Choosing moments to bound the energy of a seven-site piece of the triangular lattice in the Hubbard model

The sites, with one orbital each, lie on a triangular grid:

 1       2
   3   4   5
     6   7

The 10 nearest-neighbour bonds are 3–4–5, 6–7, 1–3, 2–4, 2–5, 3–6, 4–6, 4–7 and 5–7. The Hamiltonian is H = −t Σ hᵢⱼ + U Σ nᵢ↑nᵢ↓, where hᵢⱼ = Σσ (c†ᵢσ cⱼσ + h.c.) hops along a bond. Here t = 1 and U = 2, so energies are in units of t.

E₀ is the lowest energy of this finite lattice model with six electrons. Which of 10 families of constraints raise a lower bound on it most cheaply?

Bounds are rounded outwards (lower ones down, upper ones up), and in the table of candidates, shares between 1.5% and 2% are rounded down. Unless stated otherwise, gaps and percentages come from the printed numbers.

The one-electron levels are −3.253, −1.266, −0.451, 0.302, 1.206, 1.539 and 1.924, so six free electrons close a shell below a gap of 0.753, at a total of −9.94. With the interaction, the best determinant found, which breaks spin symmetry with |n↑ − n↓| up to 0.57, gives E₀ ≤ −7.38138, and a Lanczos vector of spin 0 over 1225 determinants gives E₀ ≤ −7.81051. Their difference, 0.42913, serves as the correlation energy.

A ground state makes the matrix ⟨A†B⟩ positive semidefinite for A, B in any list of operators, and has ⟨A†(Σnᵢ − 6)⟩ = 0, so the least ⟨H⟩ under these conditions is a lower bound. The first list has 1, cᵢσ, nᵢ, nᵢ↑nᵢ↓, cᵢ↑cᵢ↓, the spins Sᵢ and their adjoints. Averaging over spin rotations leaves 161 unknown moments, and the bound is −9.93959, which up to rounding is no better than dropping the interaction. No state has the optimal moments found. They make site 3 empty, single and double with probabilities p₀ = 0.020, p₁ = 0.980 and p₂ = 0.000, for which Cauchy–Schwarz limits √(⟨h₁₃⟩² + ⟨h₃₄⟩² + ⟨h₃₆⟩²) to √(8p₁)(√p₀ + √p₂) = 0.40, yet they have √(1.632² + 0.666² + 0.863²) = 1.96.

At site 3 the equations of motion are
  [c₃↑, H] = −c₁↑ − c₄↑ − c₆↑ + 2n₃↓c₃↑,
  [n₃↓c₃↑, H] = 2n₃↓c₃↑ − (n₃↓c₁↑ − S⁻₃c₁↓ + c†₁↓c₃↑c₃↓) − (n₃↓c₄↑ − S⁻₃c₄↓ + c†₄↓c₃↑c₃↓) − (n₃↓c₆↑ − S⁻₃c₆↓ + c†₆↓c₃↑c₃↓).
They suggest some of these 10 candidates, each taken together with adjoints, spin-rotated images and i ↔ j:
- Hubbard operators: nᵢ↓cᵢ↑ on the 7 sites
- bond hops: c†ᵢσ cⱼσ′ on the 10 bonds
- spin-dressed electrons: Sᶻᵢcⱼ↑ + S⁻ᵢcⱼ↓ on the 10 bonds
- charge-dressed electrons: nᵢcⱼ↑ on the 10 bonds
- pair-dressed holes: c†ⱼ↓cᵢ↑cᵢ↓ on the 10 bonds
- spin twists: Sᵢ×Sⱼ on the 10 bonds
- assisted hops: Σσ (nᵢ,−σ − ½)c†ᵢσ cⱼσ on the 10 bonds
- distant spin dressings: Sᶻᵢcₖ↑ + S⁻ᵢcₖ↓ on the 8 pairs i, k two bonds apart
- distant pairs: cᵢσ cₖσ′ on the 8 pairs i, k two bonds apart
- three-site density matrices: ρ ⪰ 0 on the 15 connected triples

Each round tries every candidate left. The table gives the share of the remaining gap that it closes, and in brackets the moments that it adds. Of those that close at least 2% and a third of the round's largest share, the best per added moment is kept. A row ends when its family is kept. We stop after six rounds. Figures for sets whose bounds aren't printed use unrounded values.

candidate | round 1 | round 2 | round 3 | round 4 | round 5 | round 6
Hubbard operators | 86% (63)
bond hops | 82% (297) | 12% (277) | 8% (234) | 5% (177) | 3% (132) | 1.6% (109)
spin-dressed electrons | 0% (287) | 57% (333) | 73% (502)
charge-dressed electrons | 46% (273) | 16% (319) | 30% (536) | 22% (579)
pair-dressed holes | 47% (254) | 9% (334) | 12% (519) | 20% (609) | 51% (772)
spin twists | 0% (45) | 0% (45) | <0.1% (45) | 0% (45) | 0% (45) | 0% (45)
assisted hops | 41% (620) | 0% (582) | 2% (582) | 1% (558) | 0.2% (445) | 0.3% (376)
distant spin dressings | 0% (204) | 44% (254)
distant pairs | 2% (112) | 0% (96) | 0% (84) | 0% (84) | 0% (84) | 0.1% (52)
three-site density matrices | 72% (1074) | 29% (1020) | 28% (976) | 15% (795) | 23% (645) | 22% (465)

round | added | moments | largest block | seconds for the kept set | E₀ ≥ | gap/correlation energy
1 | Hubbard operators | 224 | 14 | 0.04 | −8.10593 | 69%
2 | distant spin dressings | 478 | 30 | 0.1 | −7.97552 | 38%
3 | spin-dressed electrons | 980 | 50 | 0.8 | −7.85475 | 10%
4 | charge-dressed electrons | 1559 | 70 | 2.4 | −7.84515 | 8.1%
5 | pair-dressed holes | 2331 | 90 | 6.0 | −7.82763 | 4.0%
6 | three-site density matrices | 2796 | 90 | 11 | −7.82388 | 3.1%

The spin-dressed electrons work together with the Hubbard operators: they raise the bound by under 0.001 in round 1, but by 0.169 in round 2. Once the Hubbard operators are in, the gain from bond hops falls from 1.750 to 0.035. Leaving one family out of the final set multiplies its gap by 6.5 (Hubbard operators), 2.4 (distant spin dressings), 4.1 (spin-dressed electrons), 1.67 (charge-dressed electrons), 2.0 (pair-dressed holes) and 1.28 (three-site density matrices).

Here are some uncertified moments of the optima found, beside the trial state's. Spin correlations are left out where the energy needn't fix them yet.

moment | round 1 | round 2 | round 6 | trial state
⟨n₁⟩ | 0.947 | 0.924 | 0.939 | 0.940
⟨n₂⟩ | 0.900 | 0.911 | 0.913 | 0.913
⟨n₃⟩ | 0.927 | 0.925 | 0.948 | 0.949
⟨n₄⟩ | 0.702 | 0.702 | 0.670 | 0.668
⟨n₅⟩ | 0.820 | 0.822 | 0.805 | 0.803
⟨n₁↑n₁↓⟩ | 0.074 | 0.086 | 0.107 | 0.109
⟨n₂↑n₂↓⟩ | 0.090 | 0.113 | 0.128 | 0.131
⟨n₃↑n₃↓⟩ | 0.139 | 0.139 | 0.160 | 0.161
⟨n₄↑n₄↓⟩ | 0.080 | 0.076 | 0.087 | 0.088
⟨n₅↑n₅↓⟩ | 0.090 | 0.095 | 0.105 | 0.106
⟨h₁₃⟩ | 1.384 | 1.404 | 1.449 | 1.458
⟨h₂₄⟩ | 0.848 | 0.821 | 0.780 | 0.776
⟨h₂₅⟩ | 1.272 | 1.325 | 1.402 | 1.416
⟨h₃₄⟩ | 0.715 | 0.707 | 0.697 | 0.691
⟨h₃₆⟩ | 0.916 | 0.891 | 0.854 | 0.846
⟨S₁·S₃⟩ | – | – | −0.349 | −0.352
⟨S₂·S₄⟩ | – | – | −0.062 | −0.060
⟨S₂·S₅⟩ | – | – | −0.298 | −0.299
⟨S₃·S₄⟩ | – | – | −0.055 | −0.054

The mean occupations per one-electron orbital, each rounded on its own, are:

level | round 1 | round 2 | round 6 | trial state
−3.253 | 1.989 | 1.980 | 1.974 | 1.974
−1.266 | 1.921 | 1.930 | 1.926 | 1.928
−0.451 | 1.599 | 1.721 | 1.823 | 1.836
0.302 | 0.401 | 0.245 | 0.166 | 0.152
1.206 | 0.062 | 0.063 | 0.059 | 0.060
1.539 | 0.023 | 0.026 | 0.024 | 0.023
1.924 | 0.006 | 0.034 | 0.027 | 0.026

With the multipliers checked in interval arithmetic, the families kept give −7.82388 ≤ E₀ ≤ −7.81051. For other values of U, here is the bracket with the first list and Hubbard operators, and the share of it that one more family closes.

U | −8 | −2 | 1 | 4 | 8 | 16
E₀ ≤ | −27.039 | −13.075 | −8.756 | −6.484 | −5.115 | −4.097
E₀ ≥ | −27.812 | −13.360 | −8.855 | −7.113 | −6.011 | −5.033
bond hops | 5% | 8% | 8% | 12% | 10% | 7%
spin-dressed electrons | 13% | 24% | 55% | 57% | 56% | 55%
charge-dressed electrons | 37% | 27% | 21% | 15% | 17% | 21%
pair-dressed holes | 17% | 16% | 12% | 6% | 6% | 5%
spin twists | 0% | 0% | 0% | 0% | 0% | 0%
assisted hops | 2% | 0% | 0% | 2% | 8% | 18%
distant spin dressings | 4% | 27% | 48% | 40% | 39% | 39%
distant pairs | 0% | 0% | 0% | 0% | 0% | 0%
three-site density matrices | 37% | 19% | 19% | 37% | 45% | 55%